Branching on symmetry in a 2-RDM bound: 8 electrons in 6 orbitals of azomethane with its C4–H10 bond stretched to 1.95 Å

Azomethane (C₂H₆N₂, SMILES C/N=N/C, with its heavy atoms numbered from the left), with its C4–H10 bond stretched from 1.09 to 1.95 Å. Bond lengths in Å: N2–N3 1.24. We keep 8 electrons in 6 atom-centred combinations of RHF/6-31G* orbitals, and freeze the other 24. They are 1 = sp(N3), 2 = sp(N2), 3 = p(N2), 4 = p(N3), 5 = sp(C4→H10), 6 = s(H10).

H = Σ h_pq E_pq + ½ Σ (pq|rs)(E_pq E_rs − δ_qr E_ps), where E_pq = a_p†a_q + b_p†b_q, and a and b annihilate up and down electrons. Our bounds are for this finite model, defined by these rounded integrals, with h_pq = h_qp, (pq|rs) = (qp|rs) = (rs|pq) and all others zero. All energies are in millihartree.
h11 = −3289, h22 = −3285, h33 = −3119, h44 = −3193, h55 = −2323, h66 = −1897, h12 = 109, h15 = 89, h16 = −12, h25 = −6, h26 = −14, h34 = −118, h56 = −100
(11|11) = 790, (11|22) = 289, (11|33) = 329, (11|44) = 644, (11|55) = 282, (11|66) = 168, (22|22) = 781, (22|33) = 642, (22|44) = 330, (22|55) = 236, (22|66) = 208, (33|33) = 717, (33|44) = 376, (33|55) = 232, (33|66) = 187, (44|44) = 715, (44|55) = 307, (44|66) = 185, (55|55) = 651, (55|66) = 320, (66|66) = 654
(12|12) = 3, (13|13) = 2, (14|14) = 79, (15|15) = 3, (23|23) = 79, (24|24) = 2, (26|26) = 1, (34|34) = 7, (35|35) = 1, (45|45) = 2, (56|56) = 9
(11|12) = −3, (11|15) = 2, (11|16) = −2, (11|26) = −2, (11|34) = −18, (11|56) = −9, (22|12) = −5, (22|16) = −1, (22|25) = −1, (22|26) = −2, (22|34) = −18, (22|56) = 3, (33|12) = −10, (33|15) = 1, (33|25) = −2, (33|26) = −3, (33|34) = −12, (33|56) = 1, (44|12) = −9, (44|15) = −3, (44|16) = −1, (44|25) = 1, (44|26) = −2, (44|34) = −12, (44|56) = −8, (55|12) = −1, (55|15) = 4, (55|16) = −3, (55|25) = −3, (55|34) = −2, (55|56) = −14, (66|12) = −1, (66|15) = 4, (66|16) = −10, (66|25) = 2, (66|26) = −5, (66|56) = −7
(12|34) = −1, (13|14) = −7, (13|23) = −4, (13|45) = 1, (14|23) = 5, (14|24) = −3, (14|45) = −5, (14|46) = 2, (16|56) = 1, (23|24) = −7, (23|35) = −2, (23|45) = −1, (23|46) = 1, (26|56) = 1

We want a narrow window on the energy E of the lowest singlet. Does symmetry help more than further positivity conditions? The variational 2-RDM (two-electron reduced density matrix) lower bound, or bootstrap, is a semidefinite program. Its unknowns are the one- and two-body moments (expectation values), and it minimizes ⟨H⟩ under conditions that the true state meets. The moments that it finds, the minimizer, need not be those of any state. They can be taken real, and averaged over spin rotations and the changes of orbitals' signs that leave H unchanged. We start with the sum rules ⟨N⟩ = 8, ⟨E_pq N⟩ = 8⟨E_pq⟩ and ⟨S²⟩ = 0, and with ⟨O†O⟩ ≥ 0 for every O that removes two electrons (the P condition), adds two (Q) or moves one (G). Our plan from the start is to branch on a symmetry. In the first step we compare that with some cheap conditions, and then we set a target for the gap. At each later step we try further conditions, going on to larger ones, up to a limit, if none gains much. We shortlist them by their results, and from that list keep the cheapest that meets the target, or else the cheapest that gains at least nine tenths as much as the best.

For orbital 1, say, α1 = a1†a1, β1 = b1†b1, α1′ = 1 − α1, n1 = E11, m1 = 2 − n1, q1 = n1 − 1, S1 is its spin, and s1 projects on single occupation. A configuration lists the number of electrons in each orbital. The upper bound comes from a trial state, here the lowest singlet eigenvector, at −14246.997. Its main configurations, with their weights rounded down, are 221111 49.9%, 220211 11.2%, 222011 10.1%, 221102 8.5%, 221120 7.0%, 220202 2.3%. Numbers are computed in floating point unless they are called proved. Proved bounds are rounded outwards. Unproved energies and gains can be off by 1 in their last digit, as we round them so that they add up. Working uses the printed numbers, an expectation value given without working uses the unrounded moments, and a 0 may be a small number rounded.

Step 1. P, Q and G give −14248.065, which leaves a gap of 1.068. We show a few of the moments, rounded, in units of 10⁻⁴. We mostly pick ones that differ a lot from the trial state's, or that a test below depends on.
moment | meaning | trial state | minimizer
q5 | excess electrons in sp(C4→H10) | 125 | 137
q6 | excess electrons in s(H10) | 466 | 490
S3·S5 | spin correlation of p(N2) and sp(C4→H10) | −11 | −137
S3·S6 | spin correlation of p(N2) and s(H10) | 25 | 155
S4·S6 | spin correlation of p(N3) and s(H10) | −25 | −163
E51 | an electron from sp(N3) to sp(C4→H10) | −2273 | −2323
E41² | a pair from sp(N3) to p(N3) | −237 | −280
Against the trial state, the minimizer changes the terms of H that move no electrons by −0.13. Among the others, it saves most on moving an electron from sp(N3) to sp(C4→H10) (−0.87), then a pair from sp(N3) to p(N3) (−0.34).

To find the numbered tests, we scan thousands of simple inequalities at the minimizer, and pick a few that it breaks, favouring short ones with a large estimated gain.

(1) X = q5 + q6, the electrons in sp(C4→H10) and s(H10) less 2, takes integer values, so X² ≥ X.
⟨X⟩ = ⟨q5 + q6⟩ = 137 + 490 = 627
⟨X²⟩ = ⟨2 − s5 − s6 + 2 q5q6⟩ = 20000 − 7404 − 7497 + 2(−2244) = 611
⟨½X(X − 1)⟩ = ½(611) − ½(627) = −8, which is impossible. The trial state gives 3.4.

Erdahl's T2 condition is ⟨O†O + OO†⟩ ≥ 0 for any sum O of products of a creator followed by two annihilators. The three-body terms cancel. T2′ extends T2 by letting each of its two squares add its own single annihilators, on any of the same orbitals, to O. Braces limit O to some orbitals. Three sets in braces give the orbitals for each of O's three factors. Doublet or quartet limits O to that spin. We can ask that a few orbitals have a positive reduced density matrix, with only the electron numbers and spins that the other orbitals can complete. Its higher moments are new unknowns, shared with any other condition on those orbitals.
A condition's cost is its number of Lagrange multipliers: one for an equation or inequality, and r(r + 1)/2 for each spin block with r rows, which makes 2034 for P, Q and G. Its least eigenvalue is that of its matrix at the current minimizer, in the moments' units, with a row for each distinct product of operators. Its gain is the rise in the bound when we add it and solve again. A density matrix has a row for each allowed state. Higher moments are chosen to make the least eigenvalue as large as possible, even where kept conditions share them.
To search for good orbitals for a type of condition, we estimate the gains of many choices, solve with up to three of the most promising, and list the best. Other candidates may just take the orbitals of a numbered test. In all we solve with 11 conditions, and list 5.
condition | cost | least eigenvalue | gain
quartet T2 on {2,5} | 3 | −0.27 | 0.000
density matrix of {5,6} | 15 | −1.2 | 0.131
(1) for every choice of orbitals | 15 | – | 0.131
T2′ on {2,5} | 81 | −0.27 | 0.000
T2 on {1,5,6}†{1}{5,6} | 99 | −7.7 | 0.043

Now consider symmetry. Every term of H changes the number of electrons in {3,4} by an even amount, so an eigenstate can be taken to have a definite parity there, which is that of the number of singly occupied orbitals.
{3,4} is even in the trial state, which requires −s3 + s4 = 0. The minimizer has ⟨−s3 + s4⟩ = −6962 + 6958 = −4, which shows that it mixes in the other parity.

We can add the density matrix of such a set with both parities, or branch: solve once with only its even states and once with only its odd ones, and take the lower of the two bounds.
orbitals | both parities | even | odd | gain
{3,4} | −14248.065 | −14247.885 | −13955.802 | 0.180
As planned, we branch on {3,4}, which gains more than the best of the conditions above, though we put a low cap on their cost. Adding all of T1 instead, as defined below, would gain 0.489 at a cost of 2695. The odd branch is already above the trial state, so only the even one needs more work, and its gap is 0.888. We set a target of 0.15. From now on, a density matrix keeps only the states that can occur in that branch.

Step 2.
moment | meaning | trial state | minimizer
m1q4 | holes in sp(N3) times excess electrons in p(N3) | 101 | 130
S3·S5 | spin correlation of p(N2) and sp(C4→H10) | −11 | −117
S4·S6 | spin correlation of p(N3) and s(H10) | −25 | −141
E51 | an electron from sp(N3) to sp(C4→H10) | −2273 | −2317
E65m5 | an electron from sp(C4→H10) to s(H10), times holes in sp(C4→H10) | 4203 | 4181

T1 is like T2, but for products of three annihilators.
(2) This tests the amplitude for moving an electron from sp(C4→H10) to s(H10) with the T1 operators u = a5a6b6, v = a5b5a6 and w = a2a6b6, writing (u,v) for ⟨u†v + vu†⟩.
(u,u) = ⟨α5α6β6 + α5′α6′β6′⟩ = ⟨1 − α5 − α6 − β6 + α5α6 + α5β6 + α6β6⟩ = 10000 − 5069 − 5245 − 5245 + 315 + 3877 + 1497 = 130
(v,v) = ⟨α5β5α6 + α5′β5′α6′⟩ = ⟨1 − α5 − β5 − α6 + α5β5 + α5α6 + β5α6⟩ = 10000 − 5069 − 5069 − 5245 + 1368 + 315 + 3877 = 177
(w,w) = ⟨α2α6β6 + α2′α6′β6′⟩ = ⟨α2′ − α2′α6 − α2′β6 + α6β6⟩ = 43 − 37 − 29 + 1497 = 1474
(u,v) = ⟨b6†b5 − b6†b5α5 − b6†b5α6⟩ = 4140 − 2050 − 2247 = −157
(u,w) = ⟨−a5†a2 + a5†a2α6 + a5†a2β6⟩ = −(−314) + (−315) + (−153) = −154
(v,w) = ⟨−a5†b5†b6a2⟩ = 94
For O = 17u + 14v + w, (O,O) = 289(130) + 196(177) + 1474 + 476(−157) + 34(−154) + 28(94) = −3600, which is impossible. The trial state gives 1753. Mixing in 3600/5353 ≈ 67% of the trial state would repair it, so alone it can close at most that much of the gap.

(3) X = β3 + β4 − α1′ − β2′ takes integer values, so X(X − 1) ≥ 0.
⟨½X(X − 1)⟩ = ⟨α1′ + β2′ + α1′β2′ − α1′β3 − α1′β4 − β2′β3 − β2′β4 + β3β4⟩ = 298 + 43 + 3 − 126 − 190 − 32 − 27 + 28 = −3, which is impossible. The trial state gives 1.1. So alone it can close at most 3/4.1 ≈ 73% of the gap.

We solve with 12 conditions, and list 7.
condition | cost | least eigenvalue | gain
(2) alone | 1 | – | 0.118
(3) alone | 1 | – | 0.046
(1) for every choice of orbitals | 15 | – | 0.145
T1 on {2,5,6} | 37 | −7.5 | 0.132
T1 on {1,5,6} | 37 | −12 | 0.190
quartet T2 on {1,5,6} | 45 | −8.3 | 0.102
quartet T2 on {1,2,5,6}†{1,6}{5,6} | 78 | −8.3 | 0.107
We keep T1 on {1,5,6}, and the gap falls to 0.698.

Step 3.
moment | meaning | trial state | minimizer
S4·S5 | spin correlation of p(N3) and sp(C4→H10) | 10 | 74
S4·S6 | spin correlation of p(N3) and s(H10) | −25 | −98
E51 | an electron from sp(N3) to sp(C4→H10) | −2273 | −2309
E43m3 | an electron from p(N2) to p(N3), times holes in p(N2) | 4765 | 4759
E61E15 | electrons from sp(N3) to s(H10) and from sp(C4→H10) to sp(N3) | −251 | −276

(4) This tests the amplitude for moving two electrons from sp(N2) to p(N2) and p(N3) with the T1 operators u = a3a4b4, v = a3b3a4, w = a1b1a4 and x = a2b2a4.
(u,u) = ⟨α3α4β4 + α3′α4′β4′⟩ = ⟨1 − α3 − α4 − β4 + α3α4 + α3β4 + α4β4⟩ = 25
(v,v) = ⟨α3β3α4 + α3′β3′α4′⟩ = ⟨1 − α3 − β3 − α4 + α3β3 + α3α4 + β3α4⟩ = 25
(w,w) = ⟨α1β1α4 + α1′β1′α4′⟩ = ⟨α4 + α1′β1′ − α1′α4 − β1′α4⟩ = 4804
(x,x) = ⟨α2β2α4 + α2′β2′α4′⟩ = ⟨α4 + α2′β2′ − α2′α4 − β2′α4⟩ = 5107
(u,v) = ⟨b4†b3 − b4†b3α3 − b4†b3α4⟩ = 0
(u,w) = ⟨−a3†b4†b1a1⟩ = −198
(u,x) = ⟨−a3†b4†b2a2⟩ = −229
(v,w) = ⟨a3†b3†b1a1⟩ = −134
(v,x) = ⟨a3†b3†b2a2⟩ = −159
(w,x) = ⟨a2†b2†b1a1⟩ = 13
For O = 16u + 11v + w + x, (O,O) = 256(25) + 121(25) + 4804 + 5107 + 352(0) + 32(−198) + 32(−229) + 22(−134) + 22(−159) + 2(13) = −748, which is impossible. The trial state gives 196.

(5) This tests the amplitude for moving an electron from sp(C4→H10) to s(H10) with the T2 operators u = b1†a1a5, v = b1†a1a6, w = b2†a1a2 and x = b6†a1a6.
(u,u) = ⟨α1β1′α5 + α1′β1α5′⟩ = ⟨α1′ − α1′β1′ − α1′α5 + β1′α5⟩ = 168
(v,v) = ⟨α1β1′α6 + α1′β1α6′⟩ = ⟨α1′ − α1′β1′ − α1′α6 + β1′α6⟩ = 112
(w,w) = ⟨α1α2β2′ + α1′α2′β2⟩ = ⟨β2′ + α1′α2′ − α1′β2′ − α2′β2′⟩ = 26
(x,x) = ⟨α1α6β6′ + α1′α6′β6⟩ = ⟨α6 − α1′α6 + α1′β6 − α6β6⟩ = 3579
(u,v) = ⟨−a6†a5α1′ + a6†a5β1′⟩ = 138
(u,w) = ⟨−a5†b2†b1a2⟩ = −2
(u,x) = ⟨−a5†b6†b1a6⟩ = −774
(v,w) = ⟨−a6†b2†b1a2⟩ = 2
(v,x) = ⟨b6†b1α1′ − b6†b1α6⟩ = −624
(w,x) = ⟨−a2†b6†b2a6⟩ = −8
For O = 19u − 12v + 3w + 2x, (O,O) = 361(168) + 144(112) + 9(26) + 4(3579) − 456(138) + 114(−2) + 76(−774) − 72(2) − 48(−624) + 12(−8) = −942, which is impossible. The trial state gives 388. So alone it can close at most 942/1330 ≈ 71% of the gap.

We solve with 34 conditions, and list 12. From a long list like this one we also drop some at random, but never the best of all.
condition | cost | least eigenvalue | gain
(5) alone | 1 | – | 0.018
quartet T2 on {2,6} | 3 | −0.19 | 0.000
(5) with any coefficients | 10 | −1.9 | 0.018
(4) with any coefficients | 10 | −1.9 | 0.015
(1) for every choice of orbitals | 15 | – | 0.000
T2′ on {2,6} | 81 | −0.19 | 0.000
T1 on {4}{1,2,3}{1,2,3,4} | 84 | −2.0 | 0.016
density matrix of {1,5,6} | 91 | −0.43 | 0.106
quartet T2 on {1,2,6}†{1,5,6}{2,5,6} | 171 | −4.2 | 0.118
T1 on {1,2,5,6} | 220 | −2.9 | 0.050
density matrix of {1,4,5,6} | 360 | −0.66 | 0.330
T2 on {1,2}†{2,5,6}{1,2,5,6} | 543 | −3.8 | 0.087
The last addition has cut the gain of (1) for every choice of orbitals from 0.145 to 0.000. We keep the density matrix of {1,4,5,6}, and the gap falls to 0.368.

Step 4.
moment | meaning | trial state | minimizer
S3·S6 | spin correlation of p(N2) and s(H10) | 25 | 52
S4·S5 | spin correlation of p(N3) and sp(C4→H10) | 10 | 36
S4·S6 | spin correlation of p(N3) and s(H10) | −25 | −55
E51 | an electron from sp(N3) to sp(C4→H10) | −2273 | −2291
E32² | a pair from sp(N2) to p(N2) | −303 | −316
Against the trial state, the minimizer changes the terms of H that move no electrons by −0.16. Among the others, it saves most on moving an electron from sp(N3) to sp(C4→H10) (−0.34), then a pair from sp(N2) to p(N2) (−0.11).

A triangle inequality says that the probabilities of an occupation pattern on three spin orbitals and of its opposite have a nonnegative sum.
We solve with 12 conditions, and list 7.
condition | cost | least eigenvalue | gain
quartet T2 on {1,2,6}†{1,5,6}{2,5,6} | 171 | −3.5 | 0.074
T2 on {3,4}†{1,5}{3,4} | 172 | −2.8 | 0.011
T1 on {1,2,5,6} | 220 | −1.9 | 0.022
density matrix of {1,2,5,6} | 287 | −0.62 | 0.171
quartet T2 on {1,2,5,6} | 300 | −3.6 | 0.108
all triangle inequalities | 440 | 0.72 | 0.000
T1 on {1,4,5,6}{3,4,5,6}{3,4,5,6} | 721 | −5.1 | 0.001
We keep the density matrix of {1,2,5,6}, and the gap falls to 0.197.

Step 5. The unit is now 10⁻⁵.
moment | meaning | trial state | minimizer
q3q6 | excess electrons in p(N2) times excess electrons in s(H10) | −1429 | −1546
q4q5 | excess electrons in p(N3) times excess electrons in sp(C4→H10) | −716 | −823
q4q6 | excess electrons in p(N3) times excess electrons in s(H10) | 1460 | 1604
E51 | an electron from sp(N3) to sp(C4→H10) | −22726 | −22815
E62 | an electron from sp(N2) to s(H10) | 6763 | 6836

We solve with 12 conditions, and list 6.
condition | cost | least eigenvalue | gain
quartet T2 on {1,3,4} | 45 | −0.15 | 0.000
density matrix of {1,3,4,5} | 161 | −8.3 | 0.075
T2 on {3,4}†{1,5}{3,4} | 172 | −16 | 0.002
density matrices of {1,2,3}, {1,2,4} and {1,3,4} | 193 | −1.4 | 0.014
all triangle inequalities | 440 | 7.2 | 0.000
quartet T2 on {1,3,4}†{1,4,5,6}{3,4,5,6} | 465 | −28 | 0.014
We keep the density matrix of {1,3,4,5}, and the gap falls to 0.122.

That meets the target. Without branching, the same additions and the density matrix of {3,4} with both parities would leave 0.158. For comparison, the even branch would leave 0.561 with all of T1 at a cost of 2695, or 0.029 with all of T2′ at a cost of 30201.

For the conditions that we kept, the Lagrange multipliers write H as a constant plus terms with nonnegative expectation values (a sum-of-squares certificate, too long to print). Rounding them and the trial state, checking in exact arithmetic and rounding the result outwards proves that the odd branch is at least −13955.803, and that −14247.120 ≤ E ≤ −14246.997.
Evaluating the certificate in the trial state shows where the remaining gap is, rounded so as to add up: 0.019 in Q, 0.073 in G, 0.005 in the density matrix of {1,4,5,6}, 0.004 in the density matrix of {1,2,5,6} and 0.021 in the density matrix of {1,3,4,5}. The other conditions have under 0.001 each.